Overlapping pair projectors on a graph of six sites and nine bonds

Each site has d states, and Pᵢⱼ projects two sites on the pair state (i,j) = Σₖ|kk⟩/√d. Enclose the lowest eigenvalue E₀ of
  (a) H = −4P₁₂ − 3P₂₃ − 3P₂₄ − 2P₃₄ − 3P₃₅ − 3P₃₆ − 3P₄₅ − 3P₄₆ − 2P₅₆, with d = 3
  (b) H = −3P₁₂ − P₂₃ − P₂₄ − P₃₄ − P₃₅ − P₃₆ − P₄₅ − P₄₆ − 2P₅₆, with d = 3
  (c) H = −2P₁₂ − 2P₂₃ − 2P₂₄ − 2P₃₄ − P₃₅ − P₃₆ − P₄₅ − P₄₆ − 4P₅₆, with d = 3

Bounds, including intermediate ones, are rounded outwards (lower ones down, upper ones up). Percentages come from the rounded numbers as printed.

(a) Giving each term its own lowest eigenvalue, E₀ ≥ −26. Two projectors that share a site obey PP′P = P/d², so their ranges overlap by 1/d. Divide each bond's coupling into weights w for its two ends. Around one site, Σ wP is then at most the top eigenvalue of the Gram matrix with diagonal w and other entries √(ww′)/d. That matrix is diagonal plus rank one, so a number λ, no less than any w, is at least that eigenvalue if Σ w/(dλ − (d − 1)w) ≤ 1. Split −H into the left sides of
  4P₁₂ + 2P₂₃ + 2P₂₄ ≤ 4.83, as 4/6.49 + 2/10.49 + 2/10.49 ≤ 0.9977
  P₂₃ + P₃₄ + (3/2)P₃₅ + (3/2)P₃₆ ≤ 2.55, as 1/5.65 + 1/5.65 + 1.5/4.65 + 1.5/4.65 ≤ 0.9992
  P₂₄ + P₃₄ + (3/2)P₄₅ + (3/2)P₄₆ ≤ 2.55, as 1/5.65 + 1/5.65 + 1.5/4.65 + 1.5/4.65 ≤ 0.9992
  (3/2)P₃₅ + (3/2)P₄₅ + P₅₆ ≤ 2.27, as 1.5/3.81 + 1.5/3.81 + 1/4.81 ≤ 0.9954
  (3/2)P₃₆ + (3/2)P₄₆ + P₅₆ ≤ 2.27, as 1.5/3.81 + 1.5/3.81 + 1/4.81 ≤ 0.9954
So E₀ ≥ −14.47.

For an upper bound, take 2a + 2b + c with a = (1,2)(3,5)(4,6), b = (1,2)(3,6)(4,5), c = (1,2)(3,4)(5,6). Two such products, drawn together, form loops, and overlap by d^(loops − pairs). Pᵢⱼ multiplies that by 1 if i and j are an odd number of steps apart on a loop, by 1/d if an even number, and by 1/d² if on different loops. So
  ⟨a|H|a⟩ = −(10 + 16/9) = −106/9
  ⟨a|b⟩ = 1/3, ⟨a|H|b⟩ = −(1/3)(16 + 4/3 + 6/9) = −6
  ⟨a|c⟩ = 1/3, ⟨a|H|c⟩ = −(1/3)(14 + 6/3 + 6/9) = −50/9
  ⟨b|H|b⟩ = −(10 + 16/9) = −106/9
  ⟨b|c⟩ = 1/3, ⟨b|H|c⟩ = −(1/3)(14 + 6/3 + 6/9) = −50/9
  ⟨c|H|c⟩ = −(8 + 18/9) = −10
and ⟨H⟩ = [4·(−106/9) + 8·(−6) + 4·(−50/9) + 4·(−106/9) + 4·(−50/9) − 10]/[4 + 8·(1/3) + 4·(1/3) + 4 + 4·(1/3) + 1] = −590/43 ≤ −13.7209.

Hence −14.47 ≤ E₀ ≤ −13.7209, a gap of 6.9% of the trial energy's depth below the spectrum's mean (at −26/9). Numerically (uncertified) E₀ ≈ −14.1660, so the upper bound has 59% of the slack.

(b) Term by term, E₀ ≥ −12. Split −H into the left sides of
  3P₁₂ + P₂₃ + P₂₄ ≤ 3.34, as 3/4.02 + 1/8.02 + 1/8.02 ≤ 0.9957
  (1/2)P₃₄ + (1/2)P₃₅ + (1/2)P₃₆ ≤ 5/6, as 0.5/1.5 + 0.5/1.5 + 0.5/1.5 = 1
  (1/2)P₃₄ + (1/2)P₄₅ + (1/2)P₄₆ ≤ 5/6, as 0.5/1.5 + 0.5/1.5 + 0.5/1.5 = 1
  (1/2)P₃₅ + (1/2)P₄₅ + P₅₆ ≤ 1.21, as 0.5/2.63 + 0.5/2.63 + 1/1.63 ≤ 0.9938
  (1/2)P₃₆ + (1/2)P₄₆ + P₅₆ ≤ 1.21, as 0.5/2.63 + 0.5/2.63 + 1/1.63 ≤ 0.9938
So E₀ ≥ −557/75 ≥ −7.4267.

For an upper bound, take 2a + b + c with a = (1,2)(3,4)(5,6), b = (1,2)(3,5)(4,6), c = (1,2)(3,6)(4,5). So
  ⟨a|H|a⟩ = −(6 + 6/9) = −20/3
  ⟨a|b⟩ = 1/3, ⟨a|H|b⟩ = −(1/3)(8 + 2/3 + 2/9) = −80/27
  ⟨a|c⟩ = 1/3, ⟨a|H|c⟩ = −(1/3)(8 + 2/3 + 2/9) = −80/27
  ⟨b|H|b⟩ = −(5 + 7/9) = −52/9
  ⟨b|c⟩ = 1/3, ⟨b|H|c⟩ = −(1/3)(7 + 3/3 + 2/9) = −74/27
  ⟨c|H|c⟩ = −(5 + 7/9) = −52/9
and ⟨H⟩ = [4·(−20/3) + 4·(−80/27) + 4·(−80/27) − 52/9 + 2·(−74/27) − 52/9]/[4 + 4·(1/3) + 4·(1/3) + 1 + 2·(1/3) + 1] = −65/9 ≤ −7.2222.

Hence −7.4267 ≤ E₀ ≤ −7.2222, a gap of 3.5% of the trial energy's depth below the spectrum's mean (at −4/3). Numerically E₀ ≈ −7.2942, so the lower bound has 65% of the slack.

(c) Term by term, E₀ ≥ −16. Split −H into the left sides of
  2P₁₂ + (3/2)P₂₃ + (3/2)P₂₄ ≤ 2.82, as 2/4.46 + 1.5/5.46 + 1.5/5.46 ≤ 0.9979
  (1/2)P₂₃ + P₃₄ + (1/2)P₃₆ ≤ 1.21, as 0.5/2.63 + 1/1.63 + 0.5/2.63 ≤ 0.9938
  (1/2)P₂₄ + P₃₄ + (1/2)P₄₅ ≤ 1.21, as 0.5/2.63 + 1/1.63 + 0.5/2.63 ≤ 0.9938
  P₃₅ + (1/2)P₄₅ + 2P₅₆ ≤ 2.28, as 1/4.84 + 0.5/5.84 + 2/2.84 ≤ 0.9965
  (1/2)P₃₆ + P₄₆ + 2P₅₆ ≤ 2.28, as 0.5/5.84 + 1/4.84 + 2/2.84 ≤ 0.9965
So E₀ ≥ −49/5 = −9.8.

For an upper bound, take 3a + b + c with a = (1,2)(3,4)(5,6), b = (1,3)(2,4)(5,6), c = (1,4)(2,3)(5,6). So
  ⟨a|H|a⟩ = −(8 + 8/9) = −80/9
  ⟨a|b⟩ = 1/3, ⟨a|H|b⟩ = −(1/3)(10 + 2/3 + 4/9) = −100/27
  ⟨a|c⟩ = 1/3, ⟨a|H|c⟩ = −(1/3)(10 + 2/3 + 4/9) = −100/27
  ⟨b|H|b⟩ = −(6 + 10/9) = −64/9
  ⟨b|c⟩ = 1/3, ⟨b|H|c⟩ = −(1/3)(8 + 4/3 + 4/9) = −88/27
  ⟨c|H|c⟩ = −(6 + 10/9) = −64/9
and ⟨H⟩ = [9·(−80/9) + 6·(−100/27) + 6·(−100/27) − 64/9 + 2·(−88/27) − 64/9]/[9 + 6·(1/3) + 6·(1/3) + 1 + 2·(1/3) + 1] = −3920/423 ≤ −9.2671.

Hence −9.8 ≤ E₀ ≤ −9.2671, a gap of 7.1% of the trial energy's depth below the spectrum's mean (at −16/9). Numerically E₀ ≈ −9.4814, so the lower bound has 60% of the slack.